A trapped particle with a non-parabolic dispersion

(a) A particle on the line has the energy K + x², with ħ = 1 and K = p⁴ − p³/4 + p²/2 − p, where p is its momentum. Enclose its lowest level, written E₀.
(b) As in (a), with K = p⁴ − p³/2 + p²/2 − p.
(c) As in (a), with K = p⁴ − 2p³ + p²/2 − p.

Bounds are rounded outwards (lower ones down, upper ones up). Gaps and percentages come from the rounded numbers as printed.

(a) In momentum space the trap acts as the kinetic energy and K as the potential. Renaming p as x gives H = −d²/dx² + V. Here V = x⁴ − x³/4 + x²/2 − x.

For real W(x), integrating ‖ψ′ + Wψ‖² by parts gives H = A†A + U, with A = d/dx + W and U = V + W′ − W². As A†A ≥ 0, E₀ ≥ inf U, and a number lies under U if the difference can be written with no negative term.

With W = ax, U = x⁴ − x³/4 + (1/2 − a²)x² − x + a, and inf U is largest near a = 0.854. For W = x,
  W′ = 1 and W² = x²
  U = x⁴ − x³/4 − x²/2 − x + 1
  U − 3/20 = x⁴ − x³/4 − x²/2 − x + 17/20 = (x² − x/8 − 7/12)² + (125/192)(x − 22/25)² + 1/180 ≥ 0
so E₀ ≥ 3/20 = 0.15.

With W = bx + a, U = x⁴ − x³/4 + (1/2 − b²)x² − (2ab + 1)x + b − a², and inf U is largest near a = −0.461 and b = 1.22. For W = 11x/10 − 1/2,
  W′ = 11/10 and W² = 121x²/100 − 11x/10 + 1/4
  U = x⁴ − x³/4 − 71x²/100 + x/10 + 17/20
  U − 7/10 = x⁴ − x³/4 − 71x²/100 + x/10 + 3/20 = (x² − x/8 − 3/8)² + (1/960)(x + 3)² + 7x²/300 ≥ 0
so E₀ ≥ 7/10 = 0.7.

Upper bound. The mean energy of any trial state is at least E₀. Take ψ = φ = e^(−3(x − 1/4)²/4), so that ψ′/φ = 3/8 − 3x/2. Averaging over the normalized φ², x is Gaussian with mean 1/4 and variance 1/3, so ⟨x⟩ = 1/4, ⟨x²⟩ = 19/48, ⟨x³⟩ = 17/64 and ⟨x⁴⟩ = 355/768. Then
  kinetic = ⟨9x²/4 − 9x/8 + 9/64⟩ = 57/64 − 9/32 + 9/64 = 3/4
  potential = ⟨x⁴ − x³/4 + x²/2 − x⟩ = 355/768 − 17/256 + 19/96 − 1/4 = 11/32
and E₀ ≤ 3/4 + 11/32 = 35/32 < 1.094.

So 0.700 ≤ E₀ ≤ 1.094, a gap of 28% of the zero-point energy (1.42). Numerically (uncertified) E₀ ≈ 1.0680. On the same scale the lower bounds 0.150 and 0.700 miss it by 65% and 26%, and the upper by 1.8%.

(b) Here V = x⁴ − x³/2 + x²/2 − x.

With W = ax, U = x⁴ − x³/2 + (1/2 − a²)x² − x + a, and inf U is largest near a = 0.764. For W = x,
  W′ = 1 and W² = x²
  U = x⁴ − x³/2 − x²/2 − x + 1
  U + 1/40 = x⁴ − x³/2 − x²/2 − x + 41/40 = (x² − x/4 − 5/8)² + (11/16)(x − 21/22)² + 7/880 ≥ 0
so E₀ ≥ −1/40 = −0.025.

With W = bx + a, U = x⁴ − x³/2 + (1/2 − b²)x² − (2ab + 1)x + b − a², and inf U is largest near a = −0.522 and b = 1.20. For W = 5x/4 − 1/2,
  W′ = 5/4 and W² = 25x²/16 − 5x/4 + 1/4
  U = x⁴ − x³/2 − 17x²/16 + x/4 + 1
  U − 5/8 = x⁴ − x³/2 − 17x²/16 + x/4 + 3/8 = (x² − x/4 − 3/5)² + (3/40)(x − 1/3)² + 1/150 ≥ 0
so E₀ ≥ 5/8 = 0.625.

Upper bound. Take ψ = φ = e^(−3(x − 1/3)²/4), so that ψ′/φ = 1/2 − 3x/2. Averaging over the normalized φ², x is Gaussian with mean 1/3 and variance 1/3, so ⟨x⟩ = 1/3, ⟨x²⟩ = 4/9, ⟨x³⟩ = 10/27 and ⟨x⁴⟩ = 46/81. Then
  kinetic = ⟨9x²/4 − 3x/2 + 1/4⟩ = 1 − 1/2 + 1/4 = 3/4
  potential = ⟨x⁴ − x³/2 + x²/2 − x⟩ = 46/81 − 5/27 + 2/9 − 1/3 = 22/81
and E₀ ≤ 3/4 + 22/81 = 331/324 < 1.022.

So 0.625 ≤ E₀ ≤ 1.022, a gap of 29% of the zero-point energy (1.39). Numerically (uncertified) E₀ ≈ 0.9948. On the same scale the lower bounds −0.025 and 0.625 miss it by 73% and 27%, and the upper by 2.0%.

(c) Here V = x⁴ − 2x³ + x²/2 − x.

With W = ax², U = (1 − a²)x⁴ − 2x³ + x²/2 + (2a − 1)x, and inf U is largest near a = 0.292. For W = x²/4,
  W′ = x/2 and W² = x⁴/16
  U = 15x⁴/16 − 2x³ + x²/2 − x/2
  U + 5/3 = 15x⁴/16 − 2x³ + x²/2 − x/2 + 5/3 = (15/16)(x² − 16x/15 − 2/3)² + (41/60)(x − 55/41)² + 5/246 ≥ 0
so E₀ ≥ −5/3 > −1.67.

With W = bx² + a, U = (1 − b²)x⁴ − 2x³ + (1/2 − 2ab)x² + (2b − 1)x − a², and inf U is largest near a = −0.777 and b = 0.579. For W = 3x²/5 − 4/5,
  W′ = 6x/5 and W² = 9x⁴/25 − 24x²/25 + 16/25
  U = 16x⁴/25 − 2x³ + 73x²/50 + x/5 − 16/25
  U + 13/20 = 16x⁴/25 − 2x³ + 73x²/50 + x/5 + 1/100 = (16/25)(x² − 25x/16 − 1/10)² + 51x²/2000 + 9/2500 ≥ 0
so E₀ ≥ −13/20 = −0.65.

Upper bound. Take ψ = φ = e^(−3(x − 1)²/4), so that ψ′/φ = 3/2 − 3x/2. Averaging over the normalized φ², x is Gaussian with mean 1 and variance 1/3, so ⟨x⟩ = 1, ⟨x²⟩ = 4/3, ⟨x³⟩ = 2 and ⟨x⁴⟩ = 10/3. Then
  kinetic = ⟨9x²/4 − 9x/2 + 9/4⟩ = 3 − 9/2 + 9/4 = 3/4
  potential = ⟨x⁴ − 2x³ + x²/2 − x⟩ = 10/3 − 4 + 2/3 − 1 = −1
and E₀ ≤ 3/4 − 1 = −1/4 = −0.25.

So −0.65 ≤ E₀ ≤ −0.25, a gap of 23% of the zero-point energy (1.74). Numerically (uncertified) E₀ ≈ −0.332. On the same scale the lower bounds −1.67 and −0.65 miss it by 77% and 18%, and the upper by 4.7%.